An off-centre donor in a parabolic well and a perpendicular magnetic field

The confinement has ω_z = 0.1, and B = 3 lies along z. In effective atomic units and without spin, H = ½(p + A)² + 0.005(z − 0.5)² − 1/r, with A = (−1.5y, 1.5x, 0). Enclose E, the lowest level with L_z = m = −1, in the 3D continuum.

Bounds, including intermediate ones, are rounded outwards (lower ones down, upper ones up). Gaps and percentages come from the printed numbers.

In this sector H = H₀ − 1/r with H₀ = ½p² + 1.125ρ² + 0.005z² − 0.005z − 1.49875, where ρ² = x² + y². Its transverse frequency is 1.5. Its spectrum in the sector starts at E₀ = 2·1.5 + 0.5·0.1 − 1.5 = 1.55.

Dropping the harmonic terms leaves the Coulomb level n = 2, so E ≥ −1/8 − 1.5. By the diamagnetic inequality, 0.285(p + A)² − 1/r ≥ −0.5/0.57. The rest of H is at least 0.6777, so E ≥ −0.1995. The tangent 1.125ρ² ≥ 1.4309 − 0.455/ρ² turns |m| = 1 into 0.3 and n into 1.3, so dropping the well in z, E ≥ −0.3650. Giving 0.13p² to the attraction puts its level n = 2 at −0.125/0.26. Then H₀ − 0.13p² starts at 3.05·√0.74 − 1.5 ≥ 1.1237. Together, E ≥ 0.6429. From above, the trial function r e^(−λr) with nℓ = 2p has ⟨H⟩ = 0.5λ² − 0.5λ − 1.49875 + 6.7575/λ², and λ = 2.1 gives E ≤ 1.1886.

To prove E ≥ ε, show that H − ε has no negative eigenvalue. For a share t of the kinetic energy, write H − ε = [t(p² + λ²)/2 − 1/r] + W. The bracket is diagonal in the Sturmians, which are Coulomb functions with the common exponent λ and ⟨1/r⟩ = 1. Its entries are tλn − 1, with n = radial nodes + ℓ + 1, so only the first few are negative. If W ≥ 0, then W ≥ WP(PWP)⁻¹PW for any projector P (Aronszajn), and with P on a few Sturmians that leaves a finite matrix. For one function φ, with w = ⟨s, Wφ⟩ on each Sturmian s, the determinant changes sign, so that one negative eigenvalue is lifted, if ⟨φ, Wφ⟩ + Σw²/(tλn − 1) < 0. Sturmians left out of a table have w = 0.

Take t = 0.205, λ = 2.2 and ε = 0.717. Then H₀ − 0.1025p² starts at 3.05·√0.795 − 1.5 ≥ 1.2194. That is at least ε + tλ²/2 = 1.2131, so W ≥ 0. For the single Sturmian φ with nℓ = 2p,
  Wφ = [3.498/r − 4.63575 + 1.125ρ² + 0.005z² − 0.005z]φ.
The table has each operator's element between s and φ at λ = 1. By scaling, w is their sum with the weights −4.63575/2.2 ≈ −2.10716, 1.125/2.2³ ≈ 0.105654, 0.005/2.2³ ≈ 4.69572e-4 and −0.005/2.2² ≈ −0.00103306, plus 3.498 for s = φ.
s (nℓ) | overlap | ρ² | z² | z | w | tλn − 1 | w²/(tλn − 1)
2p | 2 | 12 | 3 | 0 | 0.5529 | −0.098 | −3.119
3p | −1 | −18 | −9/2 | 0 | 0.2033 | 0.353 | 0.1171
3d | 0 | 0 | 0 | 3 | −0.003099 | 0.353 | 2.7e-5
4p | 0 | 18√10/5 | 9√10/10 | 0 | 1.204 | 0.804 | 1.803
4d | 0 | 0 | 0 | −√6/2 | 0.001265 | 0.804 | 2.0e-6
4f | 0 | −8√15/5 | 8√15/5 | 0 | −0.6518 | 0.804 | 0.5284
5p | 0 | −6√5/5 | −3√5/10 | 0 | −0.2838 | 1.255 | 0.06418
5f | 0 | 2√30/5 | −2√30/5 | 0 | 0.2304 | 1.255 | 0.04230
The last column and ⟨φ, Wφ⟩ = 0.5529 add up to −0.011 < 0. That lifts the bracket's only negative entry, so E ≥ 0.717.

Now P takes all Sturmians with n ≤ N. The upper bound is Rayleigh–Ritz's in the same shells, with its own λ, and both are checked in interval arithmetic.
N | functions | λ | t | lower | upper | gap/binding | seconds, given λ
2 | 1 | 2.3 | 0.193 | 0.720 | 1.19 | 0.63 | 0.01
3 | 3 | 3 | 0.132 | 0.737 | 1.00 | 0.35 | 0.01
4 | 6 | 2.5 | 0.165 | 0.769 | 0.865 | 0.13 | 0.01
6 | 15 | 3 | 0.125 | 0.787 | 0.816 | 0.039 | 0.02
8 | 28 | 3 | 0.123 | 0.8001 | 0.8058 | 0.0076 | 0.02
11 | 55 | 3 | 0.123 | 0.80243 | 0.80346 | 0.0014 | 0.03
15 | 105 | 4 | 0.07819 | 0.802795 | 0.802871 | 1.0e-4 | 0.07
21 | 210 | 4 | 0.07818 | 0.8028295 | 0.80283148 | 2.7e-6 | 0.2
29 | 406 | 4 | 0.07818 | 0.802830690 | 0.802830712 | 2.9e-8 | 0.9
The binding energy obeys 0.747169288 ≤ E₀ − E ≤ 0.747169310, and relative gaps use its lower end. The earlier lower bounds fall short of the best upper one by 325% (free atom), 134% (diamagnetic inequality), 156% (tangent), 21% (shared kinetic energy) and 11% (one-function projection).

Keeping only the lowest angular momenta, at N = 15 and the same λ, with t searched afresh:
max ℓ | its weight in ψ at N = 29 (uncertified) | lower | upper
1 | 0.8854 | 0.752 | 0.95
2 | 7.0e-5 | 0.756 | 0.95
3 | 0.0968 | 0.791 | 0.834
4 | 2.9e-5 | 0.791 | 0.834
5 | 0.0146 | 0.7998 | 0.8105

The best Ritz function's moments (uncertified), with the first trial's in brackets, are ⟨1/r⟩ ≈ 0.858 (1.05), ⟨ρ²⟩ ≈ 1.21 (1.36), ⟨z²⟩ ≈ 1.01 (0.340) and ⟨z⟩ ≈ 0.0212 (0).

Other levels, bounded the same way:
sector | level | lower | upper | level − E ≥ | ≤
m = 0 | 1 | 0.33923 | 0.33924 | −0.46361 | −0.46359
m = −2 | 1 | 0.95113 | 0.95114 | 0.14829 | 0.14831
m = −3 | 1 | 1.03125 | 1.03126 | 0.22841 | 0.22843

The sector's lowest level of H + gz is concave in g, and its slope is the mean ⟨z⟩. So the chords between lower bounds at ±g and E ≤ 0.802830712 enclose that mean.
g | lower at g | lower at −g | mean ≥ | ≤
0.002 | 0.802864532 | 0.802779895 | 0.0169 | 0.0255
0.0001 | 0.802832789 | 0.802828532 | 0.0207 | 0.0218
0.00002 | 0.802831111 | 0.802830245 | 0.0199 | 0.0234